Cutting an 11-site piece of the square lattice into fragments: lower bounds in the Hubbard model

The sites, with one orbital each, lie on a square grid:

             1
 2   3   4   5   6
 7   8   9
    10  11

The 13 nearest-neighbour bonds are 2–3–4–5–6, 7–8–9, 10–11, 1–5, 2–7, 3–8, 4–9, 8–10 and 9–11. The Hamiltonian is H = −t Σ hᵢⱼ + U Σ nᵢ↑nᵢ↓, where hᵢⱼ = Σσ (c†ᵢσ cⱼσ + h.c.) hops along a bond. Here t = 1 and U = 3, so energies are in units of t.

We bound E₀, the lowest energy of this finite lattice model with 11 electrons, using interacting pieces of at most six sites.

Bounds are rounded outwards (lower ones down, upper ones up), unless marked “about”. Gaps and percentages come from the printed numbers.

From above, the best determinant found gives −6.907 and a Lanczos vector of spin 1/2 over 213,444 determinants gives E₀ ≤ −7.661, with a hopping energy of −11.6. For a lower bound, put xᵢ = nᵢ − 1 and qᵢ = xᵢ²/2. Since Σxᵢ = 0, the on-site terms equal 3Σqᵢ. If H is cut into pieces, E₀ is at least the sum of their lowest eigenvalues, each taken over all electron numbers N and spins S (Anderson's bound).

Start with the squares with linking pieces. A linking piece is a bond that those rings miss, with its neighbours if that makes at most six. Each term is shared equally among those of the four pieces that contain it. Like pieces share a row.

piece | how many | N, S | energy ≥
−(h₁₅ + h₄₅ + h₅₆) − (1/2)(h₃₄ + h₄₉) + 3(q₁ + q₅ + q₆) + q₃ + q₉ + (3/2)q₄ | 1 | 6, 0 | −2.760
−(h₂₃ + h₂₇ + h₇₈) − (1/2)h₃₈ + 3(q₂ + q₇) + q₃ + q₈ | 2 | 4, 0 | −2.621
−(1/2)(h₃₄ + h₃₈ + h₄₉ + h₈₉) + q₃ + q₈ + q₉ + (3/2)q₄ | 1 | 4, 0 | −1.363

So E₀ ≥ −2.760 − 2×2.621 − 1.363 = −9.365. The pieces' ground states disagree: ⟨h₃₈⟩ is −0.11 in {2, 3, 7, 8} but 0.97 in {3, 4, 8, 9} (the symmetry-averaged trial state has 0.56), and ⟨q₄⟩ is 0.096 in {3, 4, 8, 9} but 0.172 in {1, 3, 4, 5, 6, 9} (the trial state has 0.149). Moving a little of a term to the piece where it contributes the higher energy raises the sum.

The next table tunes the shares, then adds a free-electron piece that spans the whole graph (its minimum is −Σ|one-electron levels|), and then lets overlapping pieces trade terms Sᵢ·Sⱼ, xᵢxⱼ and longer hops that cancel in the sum. A piece that lies inside a larger one is dropped.

pieces | how many | sites in each | equal | tuned | free piece | trades | gap/hopping energy | seconds
bonds | 13 | 2 | −19.12 | −19.03 | −11.78 | −11.78 | 36% | 0.6
stars (a site and its neighbours) | 9 | 3–5 | −11.00 | −9.72 | −9.39 | −9.35 | 15% | 1.6
connected triples | 22 | 3 | −13.05 | −12.11 | −10.32 | −10.30 | 23% | 2.4
squares with linking pieces | 4 | 4–6 | −9.37 | −8.93 | −8.93 | −8.89 | 11% | 2.8
connected sets of four | 35 | 4 | −12.83 | −8.91 | −8.91 | −8.68 | 8.8% | 5.1
fused squares (joined in pairs where they share a bond) with linking pieces | 3 | 6 | −9.08 | −8.33 | −8.33 | −8.29 | 5.4% | 4.5

For the fused squares with linking pieces, the three steps remove 53%, 0% and 3% of the equal shares' gap. The connected sets of four end above the squares with linking pieces, although the latter have up to six sites. Without the free piece, the tuned bonds do worse than simply dropping U, which gives about −13.22.

Here is a whole certificate on the fused squares with linking pieces, with the shares from the column “tuned” rounded. Copies are images under the symmetries of H. A piece's slack is its mean in the symmetry-averaged trial state less its bound.

piece | copies | N, S | energy ≥ | slack
−(h₁₅ + h₄₅ + h₅₆) − 0.35(h₃₄ + h₄₉) + 3(q₁ + q₅ + q₆) + 2.2q₄ | 1 | tie, 5 to 7 electrons | −2.494 | 0.149
−(h₂₃ + h₂₇ + h₇₈) − 0.55h₃₄ − 0.9h₃₈ − 0.1(h₄₉ + h₈₉) + 3(q₂ + q₇) + 3.15q₃ + 0.4q₄ + 1.5q₈ − 0.15q₉ | 2 | 5, 1/2 or 7, 1/2 | −2.935 | 0.276

So E₀ ≥ −2.494 − 2×2.935 = −8.364. The slacks of all copies add up to 0.701, which is this certificate's gap up to rounding, and 79% of that lies in the piece on {2, 3, 4, 7, 8, 9} and its image. The best entry in the table of all the cuts gives −8.29 ≤ E₀ ≤ −7.661.